A Delsarte–Yudin test of the axes through an eigenspace embedding of the affine polar graph VO⁺(4, 3) as a ground state of exp(−4r²) on ℝP³¹

N = 81 undirected axes in ℝ³² act as classical particles. Two at an angle θ have the distance r = sin θ. The energy E sums exp(−4r²) over all 3240 pairs, and E₀ is its minimum. The candidate is the axes through the vertices of the affine polar graph VO⁺(4, 3), which is distance-regular with intersection array {32, 18; 1, 12}, projected on the eigenspace 5 of its adjacency matrix and normalized.

Bounds are rounded outwards (lower ones down, upper ones up). Unlike other decimals, differences from a bound (also as percentages) use its printed value.

A vertex has 32, 48 others at graph distances 1, 2. The eigenvalue equation for the inner products t_i at distance i reads 32t₁ = 5, 1 + 13t₁ + 18t₂ = 5t₁, so they are 5/32, −1/8. Their squares sum to 81/32 over all vertices, which confirms the dimension 81/(81/32) = 32. For axes these inner products are squared.

With t = cos²θ, a pair has f(t) = exp(4t − 4). The zonal polynomials of ℝP³¹ are P₁ = (32t − 1)/31, P₂ = (408t² − 68t + 1)/341, P₃ = (3648t³ − 1368t² + 108t − 1)/2387, … Decimals are calculated from unrounded values, and then rounded.
t | partners n | f | P₁ | P₂ | P₃
1/64 | 48 | 0.0194969 | −1/62 | 19/174592 | 215/1396736
25/1024 | 32 | 0.02019453 | −7/992 | −1763/1441792 | 0.00036632
So E/N = ½ Σ n f = 0.791038. The candidate's structure factors S_k = 1 + Σ n P_k are S₁ = 0, S₂ = 0.96609, S₃ = 1.0191, so it's a 1-design. Any configuration's S_k are sums of squares, and for h = Σ c_k P_k,
2E/N = 81c₀ − h(1) + Σ n (f − h) + Σ_(k≥1) c_k S_k.
A bound needs h ≤ f and c₁, c₂, … ≥ 0.

Interpolating f at its own 1/64, 1/64, 25/1024, 25/1024 gives Newton coefficients 0.0194969, 0.07798758, 0.1578192, 0.2116614, and h = 0.021089 + 0.1013031 P₁ + 0.1883944 P₂ + 0.1384967 P₃. It proves E₀/N ≥ 0.6294, and misses the candidate by (c₂S₂ + c₃S₃)/2 ≈ 0.162.

With S₁ = 0 the 80 partners have the mean t = 49/2560, so Jensen's inequality suggests a tangent nearby. At t = 1/50, f = 0.01984109 and f′ = 0.07936438, so the tangent is h = 0.02073394 + 0.07688424 P₁. The slack f − h = (t − 1/50)² f⁽²⁾(ξ)/2 is nonnegative, like every derivative of f. Hence E₀/N ≥ (81c₀ − h(1))/2 ≈ (81 × 0.02073394 − 0.0976182)/2, and
0.790915 ≤ E₀/N ≤ 0.791038.

These bounds differ by 0.000123, which is 0.23% of the 0.0530 saved over random positions. Of the slack, 59.3% comes from t = 1/64 and 40.7% from t = 25/1024. The best of 21 numerical descents stops 0.00015 per particle above the candidate, so its optimality is left open here.